Seven quantum particles joined as a network of 8 bonds: bounds from springs

Seven distinguishable particles of mass 1 move in the three-dimensional continuum at zero total momentum. They are bonded along 13, 14, 16, 17, 25, 35, 47, 56, and H = Σpᵢ²/2mᵢ + Σ_bonds v(r), with ħ = 1. Bound the ground-state energy E for v = √r and v = r.

Bounds are rounded outwards (lower ones down, upper ones up), and the constants in their formulas in the safe direction. Percentages come from the printed numbers.

If the kinetic energy is at least Σap², with each p conjugate to its bond, then E is at least the sum of the lowest levels e(a) of ap² + v. The naive split divides each particle's 1/2m equally among its bonds. Any springs kr²/2 on the bonds give a split that wastes nothing: if their ground state has ⟨r²⟩ = (3/2)D on a bond, then a = kD²/2 and p = Σₗ⟨rₗ·r⟩pₗ/⟨r²⟩ (optimized Hall–Post). In the tables D, a and e are rounded down in turn, and sums count each bond of a row. For k = 1 the normal modes' z = ω² solve (z − 2)(z − 3)(z⁴ − 11z³ + 38z² − 44z + 14) = 0, and are 0.514, 1.34, 2, 3, 3.84, 5.31, so Σω = ΣD ≈ 9.28.
bonds | naive a | D | a
13, 16 | 1/8 + 1/4 = 3/8 | 1.140800 | 0.650712
14, 17 | 1/8 + 1/4 = 3/8 | 1.093351 | 0.597708
25 | 1/2 + 1/6 = 2/3 | 1.326209 | 0.879415
35, 56 | 1/4 + 1/6 = 5/12 | 1.166842 | 0.680760
47 | 1/4 + 1/4 = 1/2 | 1.154700 | 0.666666

For v = √r, scaling gives e(a) ≥ 1.83339 a^(1/5). The best springs obey k ∝ 1/D^(3/4), solved by iteration (0.06 s) and rounded.
bond | naive e | e at k = 1 | tuned k | D | a | e
13 (×2) | 1.506 | 1.68241 | 0.96 | 1.16633 | 0.65295 | 1.68356
14 (×2) | 1.506 | 1.65406 | 1 | 1.09972 | 0.60469 | 1.65791
25 | 1.690 | 1.78687 | 0.8 | 1.47522 | 0.87050 | 1.78323
35 (×2) | 1.538 | 1.69767 | 0.93 | 1.20973 | 0.68050 | 1.69754
47 | 1.596 | 1.69058 | 0.95 | 1.17444 | 0.65517 | 1.68471
Summing over bonds gives E ≥ 12.386 (naive), 13.54573 (k = 1) and 13.54596 (tuned k). Parabolas α + 0.181 kr²/2 that touch v lie above it, so envelope theory gives Σα + (3/2)Σω ≤ 8.599 + 13.478 × √0.181, and E ≤ 14.334. A Gaussian with variances sD has ⟨H⟩ ≤ 3.3694/s + 10.319 s^(1/4), so E ≤ 13.607 at s = 1.24. Write it as exp(−ρ²/4s). Any function of this hyperradius ρ sees at most −0.74876∇² + 5.0628 √ρ in 18 dimensions, the operator that reproduces those terms, so E ≤ 13.594.
Thus 13.54596 ≤ E ≤ 13.594. Relative to the best upper bound, the three splits fall short by 8.9%, 0.36% and 0.35%, and the envelope misses by 5.4%. Tuning the springs closes under 1% of the gap left at k = 1.

For v = r, scaling gives e(a) ≥ 2.3381 a^(1/3). The best springs obey k ∝ 1/√D, solved by iteration (0.05 s) and rounded.
bond | naive e | e at k = 1 | tuned k | D | a | e
13 (×2) | 1.686 | 2.02609 | 0.97 | 1.158445 | 0.650867 | 2.02625
14 (×2) | 1.686 | 1.96951 | 1 | 1.097335 | 0.602072 | 1.97429
25 | 2.042 | 2.24006 | 0.88 | 1.409647 | 0.874326 | 2.23573
35 (×2) | 1.746 | 2.05681 | 0.96 | 1.191597 | 0.681553 | 2.05760
47 | 1.855 | 2.04251 | 0.97 | 1.166423 | 0.659863 | 2.03554
Summing over bonds gives E ≥ 14.133 (naive), 16.38739 (k = 1) and 16.38755 (tuned k). Parabolas α + 0.718 kr²/2 that touch v lie above it, so envelope theory gives Σα + (3/2)Σω ≤ 5.789 + 13.653 × √0.718, and E ≤ 17.358. A Gaussian with variances sD has ⟨H⟩ ≤ 3.41320/s + 13.8804 √s, so E ≤ 16.435 at s = 0.623. Functions of its hyperradius see at most −0.758489∇² + 3.31738 ρ in 18 dimensions, so E ≤ 16.425.
Thus 16.38755 ≤ E ≤ 16.425. Relative to the best upper bound, the three splits fall short by 14%, 0.23% and 0.23%, and the envelope misses by 5.7%. Tuning the springs closes under 1% of the gap left at k = 1.